Cutting the dication of bicyclo[6.2.0]decapentaene into fragments: lower bounds in the extended Hubbard model

The neutral parent is C₁₀H₈, with the SMILES C1=CC=CC2=C(C=C1)C=C2. Its 10 carbons, numbered in that order, have one π orbital each, and the 11 bonds are 1–2–…–8, 9–10, 1–8, 5–10 and 6–9. The Hamiltonian is H = −t Σ hᵢⱼ + U Σ nᵢ↑nᵢ↓ + V Σ (nᵢ − 1)(nⱼ − 1), where hᵢⱼ = Σσ (c†ᵢσ cⱼσ + h.c.) hops along a bond. Here t = 1, U = 4 and V = 1 on the bonds, so energies are in units of t.

We bound E₀, the lowest energy of this finite lattice model with eight π electrons, using interacting pieces of at most six atoms.

Bounds are rounded outwards (lower ones down, upper ones up). Gaps and percentages come from the printed numbers.

From above, the best determinant found, which breaks spin symmetry with |n↑ − n↓| up to 0.64, gives −7.735 and a Lanczos vector of spin 0 over 44,100 determinants gives E₀ ≤ −8.785, with a hopping energy of −11.1. For a lower bound, put xᵢ = nᵢ − 1 and qᵢ = xᵢ²/2. Since Σxᵢ = −2, the on-site terms equal 4Σqᵢ − 4, and any multiple μ(Σxᵢ + 2) can be subtracted. If H is cut into pieces, E₀ is at least the sum of their lowest eigenvalues, each taken over all electron numbers N and spins S (Anderson's bound).

Start with the stars (an atom and its neighbours). Each term is shared equally among those of the 10 pieces that contain it. Here μ = −1.2, which leaves a constant of −1.6. Like pieces share a row.

piece | how many | N, S | energy ≥
−0.5(h₁₂ + h₂₃) + (4/3)(q₁ + q₂ + q₃) + 0.4(x₁ + x₂ + x₃) + 0.5(x₁x₂ + x₂x₃) | 4 | 2, 0 | −0.970
−0.5(h₃₄ + h₄₅) + (4/3)(q₃ + q₄) + q₅ + 0.4(x₃ + x₄) + 0.3x₅ + 0.5(x₃x₄ + x₄x₅) | 4 | 2, 0 | −1.012
−0.5(h₄₅ + h₅₆ + h₅,₁₀) + (4/3)(q₄ + q₁₀) + q₅ + q₆ + 0.4(x₄ + x₁₀) + 0.3(x₅ + x₆) + 0.5(x₄x₅ + x₅x₆ + x₅x₁₀) | 2 | 3, 1/2 | −1.323

So E₀ ≥ −1.6 − 4×0.970 − 4×1.012 − 2×1.323 = −12.174. The pieces' ground states disagree: ⟨h₄₅⟩ is 1.02 in {4, 5, 6, 10} but 1.37 in {3, 4, 5} (the symmetry-averaged trial state has 1.07), and ⟨q₄⟩ is 0.149 in {4, 5, 6, 10} but 0.271 in {2, 3, 4} (the trial state has 0.184). Moving a little of a term to the piece where it contributes the higher energy raises the sum.

The next table tunes the shares, then adds a free-electron piece that spans the whole graph (its minimum is −Σ|one-electron levels|), and then lets overlapping pieces trade terms Sᵢ·Sⱼ, xᵢxⱼ and longer hops that cancel in the sum. Each entry has its own tuned μ. A piece that lies inside a larger one is dropped. A linking piece is a bond that those rings miss, with its neighbours if that makes at most six.

pieces | how many | atoms in each | equal | tuned | free piece | trades | gap/hopping energy | seconds
bonds | 11 | 2 | −15.94 | −15.70 | −11.48 | −11.48 | 24% | 1.4
stars | 10 | 3–4 | −12.13 | −11.15 | −10.69 | −10.18 | 13% | 1.5
connected triples | 14 | 3 | −13.06 | −12.13 | −10.85 | −10.44 | 15% | 1.8
squares with linking pieces | 8 | 4–5 | −11.23 | −9.90 | −9.90 | −9.64 | 7.7% | 3.6
connected sets of four | 17 | 4 | −11.97 | −10.04 | −10.02 | −9.74 | 8.6% | 5.6
bonds with all their neighbours | 8 | 4–6 | −11.16 | −9.60 | −9.60 | −9.41 | 5.6% | 8.4

For the bonds with all their neighbours, the three steps remove 66%, 0% and 8% of the equal shares' gap.

Here is a whole certificate on the bonds with all their neighbours, with the shares from the column “tuned” rounded. Here μ = −1.8, which leaves a constant of −0.4. Two pieces are left with no terms. Copies are images under the symmetry (1↔2, 3↔8, 4↔7, 5↔6, 9↔10). A piece's slack is its mean in the symmetry-averaged trial state less its bound.

piece | copies | N, S | energy ≥ | slack
−0.35(h₁₂ + h₃₄) − 0.5h₂₃ + 0.5q₁ + 2.1q₂ + 1.7q₃ + 0.35q₄ + 0.25x₁ + 0.9x₂ + 0.75x₃ + 0.15x₄ + 0.3x₁x₂ + 0.7x₂x₃ + 0.1x₃x₄ | 2 | 3, 1/2 | −1.110 | 0.112
−0.3h₁₂ − 0.15(h₁₈ + h₂₃) + q₁ + q₂ + 0.15(q₃ + q₈) + 0.45(x₁ + x₂) + 0.05(x₃ + x₈) + 0.4x₁x₂ + 0.1(x₁x₈ + x₂x₃) | 1 | 4, 0 | −0.577 | 0.079
−0.35h₁₈ − 0.4h₆₇ − 0.65h₇₈ + 0.4(q₁ + q₆) + 2.65q₇ + 2.15q₈ + 0.2(x₁ + x₆) + 1.05x₇ + x₈ + 0.2x₁x₈ + 0.35x₆x₇ + 0.9x₇x₈ | 2 | 3, 1/2 | −1.300 | 0.151
−0.6(h₄₅ + h₆₇) − (h₅₆ + h₅,₁₀ + h₆₉ + h₉,₁₀) + q₄ + q₇ + 3.6(q₅ + q₆) + 4(q₉ + q₁₀) + 0.6(x₄ + x₇) + 1.6(x₅ + x₆) + 1.8(x₉ + x₁₀) + 0.65(x₄x₅ + x₆x₇) + x₅x₆ + x₅x₁₀ + x₆x₉ + x₉x₁₀ | 1 | 4, 0 | −3.831 | 0.236

So E₀ ≥ −0.4 − 2×1.110 − 0.577 − 2×1.300 − 3.831 = −9.628. The slacks of all copies add up to 0.841, which is this certificate's gap up to rounding, and 36% of that lies in the piece on {1, 6, 7, 8} and its image. The best entry in the table of all the cuts gives −9.41 ≤ E₀ ≤ −8.785.